Temple and Schur bounds for V₄ as a centred triangle

Sites 1, 3 are V⁴⁺ (s = 1/2); sites 2, 4 are V³⁺ (s = 1). H = Σ J Sᵢ·Sⱼ over 6 bonds (model values, cm⁻¹):
J = 70 on 1–4
J = 60 on 1–2, 1–3, 3–4
J = 50 on 2–3
J = 35 on 2–4
Bound E(S), the lowest energy of total spin S, and find the ground state's spin.

Bounds are rounded outwards (lower ones down, upper ones up), and the squared elements w and the terms of Schur's sum are rounded up. Errors and differences come from the printed numbers.

With S(…) summing spins, H is H₀ = 35 S₂·S₄ + 60 S₁·S(2,4) + 60 S(1,2,4)·S₃ plus V = 10 S₁·S₄ − 10 S₂·S₃. If S(2,4) and S(1,2,4) have spins a and b, H₀ has Kambe's levels ε = −12.5 a(a+1) + 30 S(S+1) − 115. Piece by piece,
  10 S₁·S₄ ≥ −10×(1/2)×(1 + 1) = −10
  −10 S₂·S₃ ≥ −10×1×(1/2) = −5
So V ≥ −10 − 5 = −15.

By Weyl, a sector's nth level is at least its nth ε − 15; ρ is this bound for n = 2. Its first Kambe state has ⟨H⟩ = η ≥ E, where each bond of V adds J × projection factors × the dot product of the groups it joins. V's squared elements w to other states follow from 6j symbols, and only nonzero ones are listed. Temple gives E ≥ η − Σw/(ρ − η) if η < ρ. The Schur complement gives E ≥ L if L < ρ and Σ w/(ε − 15 − L) ≤ η − L.

S = 1, 4 multiplets: (a, b) = (2, 3/2) at ε = −130, (1, 1/2) at −80, (1, 3/2) at −80, (0, 1/2) at −55.
  η = −130 + 10×(1/2)×(−3/2) − 10×(3/5)×(−5/4) = −130, and ρ = −95.
  To (1, 1/2) at −80: w = 10²×5/18 < 27.78
  To (1, 3/2) at −80: w = (3×10 − 10)²×5/144 < 13.89
  Temple: E ≥ −130 − 41.67/35 ≥ −131.191.
  Schur: L = −131.153 works, as 27.78/36.153 + 13.89/36.153 ≤ 0.7685 + 0.3843 = 1.1528 ≤ 1.153.

S = 0, 2 multiplets: (a, b) = (1, 1/2) at ε = −140, (0, 1/2) at −115.
  η = −140 + 10×(1/2)×(−1) − 10×(2/3)×(−3/4) = −140, and ρ = −130.
  Every w vanishes, so E = η.

Diagonalization certifies −130.8658 ≤ E(1) ≤ −130.8657. Errors from that upper end, relative to η − E ≈ −130 + 130.8657 = 0.8657, with Schur and Ritz keeping the lowest Kambe states exactly:
  Weyl: ≥ −145 (1633%)
  Temple: ≥ −131.191 (38%)
  1 state: ≥ −131.153 (33%), ≤ −130 (100%)
  3 states: ≥ −130.8736 (0.91%), ≤ −130.835 (3.5%)

For other spins Weyl gives E(2) ≥ −25 from (2, 3/2), E(3) ≥ 155 from (2, 5/2). So S = 0 is lowest, by between −130.8658 + 140 = 9.1342 and −130.8657 + 140 = 9.1343 cm⁻¹.